Free energy of close-packed polydisperse rods on the square lattice

Each edge of the infinite square lattice is empty (0) or carries a bond (1). A vertex has Boltzmann weight 1 with one bond; 3 with two bonds in line; and is otherwise forbidden. Bound κ = lim Z^(1/N), where Z sums these weights on a rectangle of N vertices, with the outgoing edges free. The free energy per vertex is −kT ln κ.

Bounds are rounded outwards (lower ones down, upper ones up), and the gaps between them come from the printed numbers.

Let λₙ and μₙ be the growth factors of Z per row on an open strip and on a cylinder, with rows of n vertices. Building Z column by column instead uses a matrix S that is symmetric, because the weights are mirror symmetric. Rayleigh's principle for S, with half of a strip as trial vector, gives κ^(n−m) ≥ λₙ/λₘ for even m < n, and tr Sⁿ gives κⁿ ≤ μₙ for even n (Calkin–Wilf).

Each growth factor is the top eigenvalue of a transfer matrix T, in which a row stands for the n edges that lead to the next. Rows equivalent under spatial symmetry form one class. Entry (i, j) sums the weights of all rows of class j that can follow one of class i. Rows that are forbidden, or that nothing can follow, are left out.

With no vertices a row is one free edge, so λ₀ = 2.
Strip of 1, on 0, 1: T = [5 1; 1 3], so λ₁ = 4 + √2 ≈ 5.4142.
Strip of 2, on 00, 01, 11: T = [17 2 1; 1 4 3; 1 6 9] has the characteristic factor x³ − 30x² + 236x − 296, so λ₂ ≈ 17.443.
Cylinder of 2, joined both ways round, on 00, 01, 11: T = [11 0 1; 0 1 3; 1 6 9] has the characteristic factor x² − 11x − 10, so μ₂ = (11 + √161)/2 ≈ 11.844.
Strip of 3, on 000, 001, 010, 011, 101, 111: T = [56 8 1 2 0 1; 4 12 1 4 0 3; 1 2 3 6 1 3; 1 4 3 12 3 9; 0 0 1 6 0 9; 1 6 3 18 9 27], so λ₃ ≈ 57.043.
Cylinder of 3, on 000, 001, 011, 111: T = [36 3 0 1; 1 3 1 3; 0 1 6 9; 1 9 27 27] maps (35, 4, 9, 31) to (1303, 149, 337, 1151), so 1151/31 ≤ μ₃ ≤ 337/9. Numerically, μ₃ ≈ 37.212.
Strip of 4, on 0000, 0001, 0010, 0011, 0101, 0110, 0111, 1001, 1011, 1111: T = [185 26 8 8 0 1 2 1 0 1; 13 40 4 12 0 1 4 3 0 3; 4 4 13 13 1 3 6 0 1 3; 4 12 13 37 3 3 12 0 3 9; 0 0 1 3 1 3 12 0 3 9; 1 2 6 6 6 9 18 1 6 9; 1 4 6 12 12 9 36 3 18 27; 1 6 0 0 0 1 6 9 0 9; 0 0 1 3 3 3 18 0 9 27; 1 6 6 18 18 9 54 9 54 81], so λ₄ ≈ 188.13.
Cylinder of 4, on 0000, 0001, 0011, 0101, 0111, 1111: T = [119 12 4 0 0 1; 3 11 6 0 1 3; 1 6 10 0 6 9; 0 0 0 1 6 9; 0 1 6 3 27 27; 1 12 36 18 108 81] maps (226, 13, 21, 17, 56, 188) to (27322, 1567, 2542, 2045, 6778, 22720), so 2045/17 ≤ μ₄ ≤ 2542/21. Numerically, μ₄ ≈ 120.89.

Each eigenvalue lies between a Rayleigh quotient and the largest ratio (Tv)ᵢ/vᵢ of a positive vector (Collatz–Wielandt), and what follows uses those enclosures unrounded, or the exact values. The table skips some odd n, takes the best m, and gives the least gap so far in ln κ over the estimated entropy, Δ ≈ 0.286 per vertex.
n | m | κ ≥ | κ ≤ | gap/Δ | time
1 | 0 | 2.7071 | – | – | <0.01 s
2 | 0 | 2.9532 | 3.4416 | 54% | <0.01 s
3 | 2 | 3.2701 | – | 18% | <0.01 s
4 | 2 | 3.2840 | 3.3159 | 3.4% | <0.01 s
5 | 4 | 3.3036 | – | 1.3% | <0.01 s
6 | 4 | 3.3043 | 3.3069 | 0.28% | <0.01 s
8 | 6 | 3.30540 | 3.30568 | 0.030% | <0.01 s
10 | 8 | 3.305457 | 3.305500 | 0.0045% | <0.01 s
12 | 10 | 3.3054606 | 3.3054682 | 0.00080% | 0.02 s
14 | 12 | 3.3054607 | 3.3054623 | 0.00017% | 0.1 s
16 | 14 | 3.30546079 | 3.30546110 | 3.3×10⁻⁵% | 0.6 s

The trial vector may also weight the states 0, 1 along each side of the strip: (1, 3) lifts √(λ₂/λ₀) from 2.95323 to 3.30447, and (1, 2) lifts √(λ₄/λ₂) from 3.28407 to 3.30503.

Altogether 1.195575885 ≤ ln κ ≤ 1.195575980. With all weights raised to the powers 1 ∓ 0.001, μ₁₆ gives κ ≤ 3.30245678 and κ ≤ 3.30846925. As ln κ is convex in that power, chords to κ ≥ 3.30546079 bound its slope, the mean log weight per vertex: 0.90921 ≤ ⟨ln w⟩ ≤ 0.90974. So the entropy has 0.28583 ≤ ln κ − ⟨ln w⟩ ≤ 0.28637.